Density-matrix bounds for PPO as the P1–O bond stretches, (6e, 6o)

The model geometry is linear, with these bond lengths in Å: P1–O 1.48; P1–P2 1.88. From there P1–O is set to r = 1.3, 1.48, 1.8, 2.1 and 2.5 Å, the pieces moving rigidly. At each point H is the Coulomb Hamiltonian of 6 electrons in the 6 natural orbitals of a ¹A₁ CASSCF/cc-pVDZ solution, with 16 inner orbitals (10 a₁, 3 b₁, 3 b₂) kept full. This finite model is defined by its integrals in double precision, and its lower bounds say nothing about the continuum.

Orbitals at 1.48 Å (C2v labels; main atomic weights; outer means beyond the valence shells):
1 (a₁): σ(P1–O); O 2p 68%, P1 3p 19%
2 (b₁), 3 (b₂): mixed π; O 2p 85%
4 (b₁), 5 (b₂): partly outer π
6 (a₁): σ*(P1–O); P1 3s 23%, O 2p 22%, P1 3p 22%, non-valence 18%

E(r) is H's lowest singlet eigenvalue, in millihartree (mEh) from −756.273 hartree. The correlation energy will mean its depth below the restricted Hartree–Fock solution of H that is reached from Φ, the closed-shell determinant of these orbitals with most weight in that state. How do the lower bounds hold up along this path, and do MP2 or coupled cluster fall below them?

Energy bounds are rounded outwards (lower ones down, upper ones up), and MP2, CCSD and CCSD(T) energies towards E. The bounds' gaps, and the percentages that follow, come from the printed numbers.

⟨H⟩ is linear in the one- and two-electron density matrices (the moments), so its minimum under conditions that every state obeys is a lower bound, here certified in interval arithmetic. The minimizing moments are called the optimum. With annihilators a, occupations n = a†a and their total N, ⟨B†B⟩ ≥ 0 for any linear combination B of monomials aa (D), a†a† (Q) or a†a (G). For aaa (T1) or a†aa (T2), the three-electron terms cancel in ⟨B†B + BB†⟩ ≥ 0. The moments are spin-invariant, and obey the sum rules ⟨X(N − 6)⟩ = ⟨XS_z⟩ = 0 for X = 1 or a†a.

Full CI gives the trial state Ψ (¹A₁), which is numerically exact, so the gaps below are the lower bounds' own slack.
r | natural occupations | weight of Φ | correlation energy | E ≤
1.3 Å | 1.98 1.97 1.97 0.03 0.03 0.02 | 0.96 | 100 | −55.841
1.48 Å | 1.97 1.96 1.96 0.04 0.04 0.03 | 0.95 | 117 | −117.550
1.8 Å | 1.95 1.95 1.94 0.07 0.05 0.05 | 0.92 | 133 | −59.599
2.1 Å | 1.95 1.95 1.92 0.10 0.04 0.04 | 0.92 | 110 | 18.420
2.5 Å | 1.99 1.88 1.88 0.23 0.01 0.01 | 0.87 | 66.4 | 67.297

Lower bounds, with each gap as a share of the correlation energy:
r | DQ | DQG | DQG+T1 | DQG+T1+T2
1.3 Å | −566 (510%) | −57.85 (2.0%) | −57.461 (1.6%) | −56.149 (0.31%)
1.48 Å | −747 (538%) | −120.50 (2.5%) | −120.03 (2.1%) | −118.068 (0.44%)
1.8 Å | −857 (600%) | −65.13 (4.2%) | −63.99 (3.3%) | −60.568 (0.73%)
2.1 Å | −740 (689%) | 10.61 (7.1%) | 14.61 (3.5%) | 17.667 (0.68%)
2.5 Å | −237 (458%) | 64.25 (4.6%) | 65.14 (3.2%) | 67.055 (0.36%)
mean seconds | 0.02 | 0.03 | 0.06 | 0.2

Next is the DQG optimum, uncertified. An eigenvalue is the least value of a condition's mean square over B with coefficients of norm 1 (– if above −10⁻⁵).
r | DQG gap | largest difference from Ψ's occupations | T1 eigenvalue | T2 eigenvalue | gap closed by T1
1.3 Å | 2.009 | 0.0015 | −0.00099 | −0.0014 | 19%
1.48 Å | 2.95 | 0.0026 | −0.0025 | −0.0035 | 16%
1.8 Å | 5.531 | 0.0075 | −0.0075 | −0.011 | 21%
2.1 Å | 7.81 | 0.018 | −0.010 | −0.014 | 51%
2.5 Å | 3.047 | 0.034 | −0.0036 | −0.0038 | 29%

At 1.48 Å, Ψ has the leading weights |222000⟩ 0.950, |211110⟩ 0.011, |112101⟩ 0.0089 (digits are occupations of that point's natural orbitals, in order). The DQG optimum violates T1, for example on orbitals 1 [σ(P1–O)], 2 [mixed π], 4 [partly outer π] and 6 [σ*(P1–O)]. Take B₁ = a₆↓a₂↑a₁↑ and B₂ = a₄↑a₂↓a₂↑ (braces are anticommutators).
rounded mean of | Ψ | DQG
{B₁†, B₁} = n₁↑n₂↑n₆↓ + (1−n₁↑)(1−n₂↑)(1−n₆↓) = 1 − n₁↑ − n₂↑ − n₆↓ + n₁↑n₂↑ + n₁↑n₆↓ + n₂↑n₆↓ | 0.0074 | 0.0073
{B₂†, B₂} = n₂↑n₂↓n₄↑ + (1−n₂↑)(1−n₂↓)(1−n₄↑) | 0.0006 | −0.0001
{B₁†, B₂} = −[n₂↑ + (1−n₂↑)]a†₁↑a†₆↓a₄↑a₂↓ = −a†₁↑a†₆↓a₄↑a₂↓ | 0.0011 | 0.0027
The last column's −0.0001 for B₂ is already impossible, and the cross term makes it worse. For B = B₁ − 2B₂, ⟨B†B + BB†⟩ = 0.0073 − 4×0.0001 − 4×0.0027 = −0.0039, against 0.0054 in Ψ. Alone, this 2×2 block gives E ≥ −120.47, closing 1.0% of the gap.

That optimum also violates T2, for example on orbitals 1 [σ(P1–O)], 2 [mixed π] and 4 [partly outer π]. Take B₁ = a†₂↓a₄↑a₁↑ and B₂ = a†₁↓a₄↑a₂↑.
rounded mean of | Ψ | DQG
{B₁†, B₁} = n₁↑(1−n₂↓)n₄↑ + (1−n₁↑)n₂↓(1−n₄↑) = n₂↓ − n₁↑n₂↓ + n₁↑n₄↑ − n₂↓n₄↑ | 0.0174 | 0.0175
{B₂†, B₂} = (1−n₁↓)n₂↑n₄↑ + n₁↓(1−n₂↑)(1−n₄↑) | 0.0007 | 0.0001
{B₁†, B₂} = −[n₄↑ + (1−n₄↑)]a†₁↑a†₁↓a₂↓a₂↑ = −a†₁↑a†₁↓a₂↓a₂↑ | −0.0023 | −0.0037
In the last column the cross term's size exceeds the Cauchy–Schwarz limit √(0.0175×0.0001) = 0.0013. For B = B₁ + 3B₂, ⟨B†B + BB†⟩ = 0.0175 + 9×0.0001 − 6×0.0037 = −0.0038, against 0.0099 in Ψ. Alone, this 2×2 block gains next to nothing.

At 2.1 Å, where the DQG gap is largest in mEh, Ψ has the leading weights |222000⟩ 0.915, |220200⟩ 0.024, |121110⟩ 0.013. The DQG optimum violates T1, for example on orbitals 3 [σ(P1–O)], 4 [σ*(P1–O)] and 5 [partly outer π]. Take B₁ = a₅↑a₄↓a₃↑ and B₂ = a₅↑a₄↑a₃↓.
rounded mean of | Ψ | DQG
{B₁†, B₁} = n₃↑n₄↓n₅↑ + (1−n₃↑)(1−n₄↓)(1−n₅↑) = 1 − n₃↑ − n₄↓ − n₅↑ + n₃↑n₄↓ + n₃↑n₅↑ + n₄↓n₅↑ | 0.0156 | 0.0131
{B₂†, B₂} = n₃↓n₄↑n₅↑ + (1−n₃↓)(1−n₄↑)(1−n₅↑) | 0.0112 | 0.0047
{B₁†, B₂} = [n₅↑ + (1−n₅↑)]a†₃↑a†₄↓a₄↑a₃↓ = a†₃↑a†₄↓a₄↑a₃↓ | −0.0122 | −0.0102
In the last column the cross term's size exceeds the Cauchy–Schwarz limit √(0.0131×0.0047) = 0.0078. For B = B₁ + B₂, ⟨B†B + BB†⟩ = 0.0131 + 0.0047 − 2×0.0102 = −0.0026, against 0.0024 in Ψ. Alone, this 2×2 block gives E ≥ 10.92, closing 4.0% of the gap.

That optimum also violates T2, for example on orbitals 2 [O 2pπ] and 5, 6 [partly outer π]. For B = a†₅↑a₆↑a₂↑, {B†, B} = n₂↑(1−n₅↑)n₆↑ + (1−n₂↑)n₅↑(1−n₆↑) = n₅↑ − n₂↑n₅↑ + n₂↑n₆↑ − n₅↑n₆↑ has the mean 0.001 in Ψ, but −0.002 in that optimum. Alone, this inequality gives E ≥ 10.77, closing 2.0% of the gap.

At 2.5 Å, Ψ has the leading weights |222000⟩ 0.874, |220200⟩ 0.053, |202200⟩ 0.053. The DQG optimum violates T2, for example on orbitals 3 [O 2pπ] and 5, 6 [outer O pπ]. For B = a†₅↑a₆↑a₃↑, {B†, B} = n₃↑(1−n₅↑)n₆↑ + (1−n₃↑)n₅↑(1−n₆↑) = n₅↑ − n₃↑n₅↑ + n₃↑n₆↑ − n₅↑n₆↑ has the mean 0.0005 in Ψ, but −0.0011 in that optimum. Alone, this inequality, the better of two tried, gives E ≥ 64.35, closing 3.3% of the gap.

MP2, CCSD (iterated from the CISD amplitudes) and CCSD(T) are floating-point values for the same H, on the restricted Hartree–Fock solution that Φ relaxes to. A value below a lower bound is marked with the first rung that shows it. A ? means that the printed bounds do not decide. Unmarked values lie above E.
r | HOMO–LUMO gap (hartree) | MP2 | CCSD | CCSD(T)
1.3 Å | 1.21 | −56.11 ? | −55.09 | −55.26
1.48 Å | 1.05 | −122.5 < DQG | −116.10 | −116.57
1.8 Å | 0.76 | −63.3 < DQG+T1+T2 | −56.3 | −58.31
2.1 Å | 0.63 | 37.3 | 22.4 | 18.94
2.5 Å | 0.61 | 89.4 | 68.44 | 67.61
MP2 is below this H's exact energy at 1.48 Å and 1.8 Å, at 1.48 Å by at least −118.068 − (−122.5) = 4.432 mEh (3.8% of the correlation energy).

One point's lower bound and another's upper bound enclose E(2.5 Å) − E(1.48 Å), which the trial energies put at 184.847.
conditions | at least | at most | width over that
DQG | 64.25 − (−117.550) = 181.8 | 67.297 − (−120.50) = 187.797 | 3.2%
DQG+T1 | 65.14 − (−117.550) = 182.69 | 67.297 − (−120.03) = 187.327 | 2.5%
DQG+T1+T2 | 67.055 − (−117.550) = 184.605 | 67.297 − (−118.068) = 185.365 | 0.41%
DQG proves that 1.48 Å is the lowest of these points in this orbital space, whereas DQ cannot rule out 1.3 Å, 1.8 Å, 2.1 Å or 2.5 Å.